Sums of squares for a spin-½ chain with XXZ and Z terms

Each site n ∈ ℤ has a spin ½, with Pauli matrices Xₙ, Yₙ, Zₙ, and

H = Σₙ [XₙXₙ₊₁Zₙ₊₂ + 2 Zₙ].

Bound the ground-state energy per site, e, by writing H as a constant plus squares.

Bounds are rounded outwards (lower ones down, upper ones up). Gaps come from the printed numbers.

Term by term, e ≥ −3. Anticommuting terms do better, with a term shared among its translates where that helps: (0.5X₁X₂Z₃ + 0.5X₂X₃Z₄ + 2Z₂)² = 4.5, so e ≥ −√4.5 ≥ −2.122.

A square A†A has a nonnegative mean, and a Pauli string's lies in [−1, 1]. Write ≃ for equality once summed over translates.
A = 4 + 4Z₂ + X₁X₂Z₃ + X₂X₃Z₄ has A†A = 34 + 32Z₂ + 8X₁X₂Z₃ + 8X₂X₃Z₄ ≃ 34 + 32Z₁ + 16X₁X₂Z₃.
The summand of H is then ≃ 0.0625 A†A − 2.125, so e ≥ −2.125. That does no better than the anticommuting sets.

Matrix-product states of bond dimension χ give e ≤ −2.1139 (χ = 2), −2.116596 (χ = 4) and −2.116600 (χ = 8 to 32). The best product state found has −2.000000, which puts the correlation energy at about 0.116600. Gaps to −2.116600 below are fractions of that.

A semidefinite program finds the best squares built from all strings, of limited length, in a window of sites, with leftover terms of H bounded by their size:

most factors | most sites spanned | window | strings | e ≥ | gap | time
1 | 1 | 4 | 13 | −3 | 758% | 0.01 s
1 | 1 | 12 | 37 | −3 | 758% | 0.01 s
2 | 2 | 4 | 40 | −2.1214 | 4.1% | 0.02 s
2 | 2 | 10 | 112 | −2.1180 | 1.2% | 0.09 s
2 | 3 | 6 | 100 | −2.11703 | 0.37% | 0.08 s
3 | 3 | 4 | 112 | −2.1214 | 4.1% | 0.06 s
3 | 3 | 6 | 208 | −2.116630 | 0.026% | 0.6 s
2 | 3 | 10 | 184 | −2.11690 | 0.26% | 0.5 s
3 | 3 | 8 | 304 | −2.116605 | 0.0043% | 3 s
3 | 4 | 6 | 397 | −2.116606 | 0.0051% | 3 s

So −2.116605 ≤ e ≤ −2.116600. The lower bound comes from the row (3, 3, 8), by a separate certificate that is not printed.

uncertified mean | best row's optimum | trial state
XₙXₙ₊₁Zₙ₊₂ | −0.219 | −0.219
Zₙ | −0.949 | −0.949